Diffusion coefficient of a generalized exclusion process with up to 2 particles a site

Each site of an infinite chain holds 0 to 2 particles. Strings of adjacent sites change at these rates:
10 ⇌ 01: 4 both ways
11 ⇌ 02: 3 both ways
20 ⇌ 11: 3 both ways
21 ⇌ 12: 1 both ways
In equilibrium the sites are independent, and 0, 1, 2 have probabilities 9/13, 3/13, 1/13. Particles are conserved, so there is no gap: if nothing else is conserved, hydrodynamics predicts that a wave of small wave number k relaxes at the rate Dk². Bound the Green–Kubo coefficient D.

Bounds are rounded outwards (lower ones down, upper ones up). Percentages come from the printed bounds, and the one after “at least” is rounded down.

The density is 5/13, and the particle number's variance per site is χ = 66/169. By the Varadhan–Spohn formula, Dχ is the infimum of ΣPc(d + δG)². The sum is over the forward moves, of probability P, rate c and particle displacement d, and δG is the change in any weighted count G of local patterns. G = 0 gives Dχ ≤ (27/169)(4) + (9/169)(3) + (9/169)(3) + (3/169) = 165/169, so D ≤ 5/2.

Upper bounds. Let N count a pattern, with * for any site. Scaling one count optimally removes b²/A, where b = ΣPc·d·δG and A = ΣPc·δG². For G = N(12) − N(21), the flux Pc, in units of 1/28561, splits by (d, δG) as (1, −1): 2592, (1, 0): 21648, (1, 1): 3294, (1, 2): 351. The distinct gains from a pattern of up to 3 sites that contains no 0, alone or less its mirror image:
G | b | A | D ≤
N(12) | 54/2197 | 0.1179 | 2.487
N(112) | 162/28561 | 0.05185 | 2.499
N(122) | 54/28561 | 0.01001 | 2.500
N(12) − N(21) | 108/2197 | 0.2552 | 2.476
N(112) − N(211) | 324/28561 | 0.09824 | 2.497
N(122) − N(221) | 108/28561 | 0.01896 | 2.499
Together, N(12) − N(21), N(1*2) − N(2*1) and N(112) − N(211) have A = [[0.25524,−0.064283,0.064574], [−0.064283,0.37814,0.091189], [0.064574,0.091189,0.098238]] and b = (108/2197, 0, 324/28561). The weights −A⁻¹b = (−0.232, −0.0625, 0.0954) remove b·A⁻¹b, and give D ≤ 2.474.

Lower bounds. Take other reversible rates a, of either sign, on the same moves, such that forward minus backward rates in a window equal h(window less its last site) − h(window less its first). Then ΣPa·δG = 0 for every G, and Cauchy–Schwarz gives Dχ ≥ (ΣPad)²/Σ(Pa²/c).
With each rule padded to 2 sites, take a = 1 for 10→01, 1 for 11→02, 1 for 20→11, and otherwise 0. Then h = [1] + [2], where brackets test a pattern. So Dχ ≥ (45/169)²/(51/676), and D ≥ 450/187.
With each rule padded to 4 sites, take a = 7 for 0100→0010, 7 for 0101→0011, 6 for 0102→0012, 7 for 1100→1010, 7 for 1101→1011, 6 for 1102→1012, 6 for 2100→2010, 6 for 2101→2011, 5 for 2102→2012, 6 for 0110→0020, 7 for 0111→0021, 7 for 0112→0022, 5 for 1110→1020, 6 for 1111→1021, 6 for 1112→1022, 5 for 2110→2020, 6 for 2111→2021, 6 for 2112→2022, 6 for 0200→0110, 5 for 0201→0111, 5 for 0202→0112, 7 for 1200→1110, 6 for 1201→1111, 6 for 1202→1112, 7 for 2200→2110, 6 for 2201→2111, 6 for 2202→2112, 1 for 0210→0120, 2 for 0211→0121, 1 for 0212→0122, 2 for 1210→1120, 3 for 1211→1121, 2 for 1212→1122, 1 for 2210→2120, 2 for 2211→2121, 1 for 2212→2122. Then h = 7[*1*] − [*12] + 6[*2*] + [*21] + [*22] + [1*2] − 2[111] − 2[112] + [12*] − 2[122] + [2*1] + [2*2] − [21*] − 2[211] + [22*] − 2[221] − 2[222]. So Dχ ≥ (3864/2197)²/(367311/114244), and D ≥ 2.463.

Optimizing over all patterns, or all such rates, within a window:
sites | independent choices of a | D ≥ | D ≤ | seconds
2 | 2 | 2.40649 | 2.4758 | <0.01
3 | 2 | 2.40649 | 2.4735 | 0.01
4 | 8 | 2.4676 | 2.47313 | 0.09
5 | 16 | 2.4686 | 2.47307 | 0.8
6 | 54 | 2.47225 | – | 0.6

So 2.47225 ≤ D ≤ 2.47307, a width of 0.033% of the upper bound. The uncorrelated estimate G = 0 is too high by at least 1.0%. With the same rates at other densities (a on 5 sites, G on 4):
density | bound from G = 0 | D ≥ | D ≤
29/757 | 3.675 | 3.672 | 3.674
11/91 | 3.212 | 3.203 | 3.205
1 | 1.834 | 1.788 | 1.793
21/13 | 1.410 | 1.387 | 1.389